An exciton moving across a magnetic field

An electron and a hole with mass ratio m_h/m_e = 1 have pseudomomentum K = 2 across a field B = 2, which puts their guiding centres K/B = 1 apart. In units with reduced mass and Coulomb coupling 1, their relative motion has H = ½p² + ½(x − 1)² + ½y² − 1/r. Enclose E, the lowest level with even parity under y → −y and odd parity under z → −z, in the 3D continuum.

Bounds, including intermediate ones, are rounded outwards (lower ones down, upper ones up). Gaps and percentages come from the printed numbers.

Expanded, H = H₀ − 1/r with H₀ = ½p² + ½ρ² − x + 0.5, where ρ² = x² + y². Its normal modes have Ω = 1 along x; Ω = 1 along y, and motion along z is free. So its spectrum in the sector starts at E₀ = 1.

Dropping the harmonic terms leaves the Coulomb level n = 2, so E ≥ −1/8. Giving 0.215p² to the attraction puts its level n = 2 at −0.125/0.43. Then H₀ − 0.215p² starts at 1·√0.57 ≥ 0.7549. Together, E ≥ 0.4642. From above, the trial function r e^(−λr) with nℓ, abs(m) = 2p, 0 has ⟨H⟩ = 0.5λ² − 0.5λ + 0.5 + 1.5/λ², and λ = 1.5 gives E ≤ 1.5417.

To prove E ≥ ε, show that H − ε has no negative eigenvalue. For a share t of the kinetic energy, write H − ε = [t(p² + λ²)/2 − 1/r] + W. The bracket is diagonal in the Sturmians, which are Coulomb functions with the common exponent λ and ⟨1/r⟩ = 1. Its entries are tλn − 1, with n = radial nodes + ℓ + 1, so only the first few are negative. If W ≥ 0, then W ≥ WP(PWP)⁻¹PW for any projector P (Aronszajn), and with P on a few Sturmians that leaves a finite matrix. For one function φ, with w = ⟨s, Wφ⟩ on each Sturmian s, the determinant changes sign, so that one negative eigenvalue is lifted, if ⟨φ, Wφ⟩ + Σw²/(tλn − 1) < 0. Sturmians left out of a table have w = 0.

Take t = 0.22, λ = 1.8 and ε = 0.52. Then H₀ − 0.11p² starts at 1·√0.78 ≥ 0.88317. That is at least ε + tλ²/2 = 0.8764, so W ≥ 0. For the single Sturmian φ with nℓ, abs(m) = 2p, 0,
  Wφ = [2.808/r − 1.64 + ½ρ² − x]φ.
The table has each operator's element between s and φ at λ = 1. By scaling, w is their sum with the weights −1.64/1.8 ≈ −0.91111, 0.5/1.8³ ≈ 0.085734 and −1/1.8² ≈ −0.30864, plus 2.808 for s = φ.
s (nℓ, abs(m)) | overlap | ρ² | x | w | tλn − 1 | w²/(tλn − 1)
2p, 0 | 2 | 6 | 0 | 1.500 | −0.208 | −10.82
3p, 0 | −1 | −9 | 0 | 0.1395 | 0.188 | 0.1035
3d, 1 | 0 | 0 | −3 | 0.9259 | 0.188 | 4.560
4p, 0 | 0 | 9√10/5 | 0 | 0.4880 | 0.584 | 0.4078
4d, 1 | 0 | 0 | √6/2 | −0.3780 | 0.584 | 0.2447
4f, 0 | 0 | −12√10/5 | 0 | −0.6507 | 0.584 | 0.7250
5p, 0 | 0 | −3√5/5 | 0 | −0.1150 | 0.98 | 0.013
5f, 0 | 0 | 6√5/5 | 0 | 0.2300 | 0.98 | 0.05398
The last column and ⟨φ, Wφ⟩ = 1.500 add up to −3.2 < 0. That lifts the bracket's only negative entry, so E ≥ 0.52.

Now P takes all Sturmians with n ≤ N. The upper bound is Rayleigh–Ritz's in the same shells, with its own λ, and both are checked in interval arithmetic.
N | functions | λ | t | lower | upper | gap/binding | seconds, given λ
2 | 1 | 1.7 | 0.23 | 0.54 | 1.55 | 4.0 | 0.04
3 | 3 | 1.5 | 0.24 | 0.60 | 1.07 | 1.8 | 0.02
4 | 7 | 1.5 | 0.22 | 0.63 | 0.95 | 1.3 | 0.02
6 | 22 | 1.5 | 0.19 | 0.675 | 0.810 | 0.53 | 0.03
8 | 50 | 2 | 0.115 | 0.709 | 0.771 | 0.24 | 0.06
11 | 125 | 2.5 | 0.073 | 0.730 | 0.7510 | 0.083 | 0.1
15 | 308 | 2.5 | 0.07 | 0.7417 | 0.7463 | 0.018 | 0.4
18 | 525 | 3 | 0.051 | 0.7440 | 0.7455 | 0.0059 | 1
The binding energy obeys 0.2545 ≤ E₀ − E ≤ 0.2560, and relative gaps use its lower end. The earlier lower bounds fall short of the best upper one by 342% (free atom), 111% (shared kinetic energy) and 89% (one-function projection).

Keeping only the lowest angular momenta, at N = 15 and the same λ, with t searched afresh:
max ℓ | its weight in ψ at N = 18 (uncertified) | lower | upper
1 | 0.5338 | 0.48 | 1.45
2 | 0.1851 | 0.58 | 1.01
3 | 0.1297 | 0.63 | 0.91
4 | 0.0741 | 0.666 | 0.825
5 | 0.0311 | 0.685 | 0.801

The best Ritz function's moments (uncertified), with the first trial's in brackets, are ⟨1/r⟩ ≈ 0.403 (0.750), ⟨x²⟩ ≈ 1.36 (0.667), ⟨y²⟩ ≈ 0.483 (0.667), ⟨z²⟩ ≈ 8.80 (2.00) and ⟨x⟩ ≈ 0.931 (0).

Other levels, bounded the same way:
sector | level | lower | upper | level − E ≥ | ≤
even in y, even in z | 1 | 0.21703 | 0.21704 | −0.52847 | −0.52696
odd in y, even in z | 1 | 1.49514 | 1.49529 | 0.74964 | 0.75129

Varying K/B, which leaves E₀ the same:
K/B | binding at least | at most
0.1 | 0.2966 | 0.2987
0.6 | 0.2795 | 0.2821
1 | 0.2545 | 0.2560
1.3 | 0.2323 | 0.2396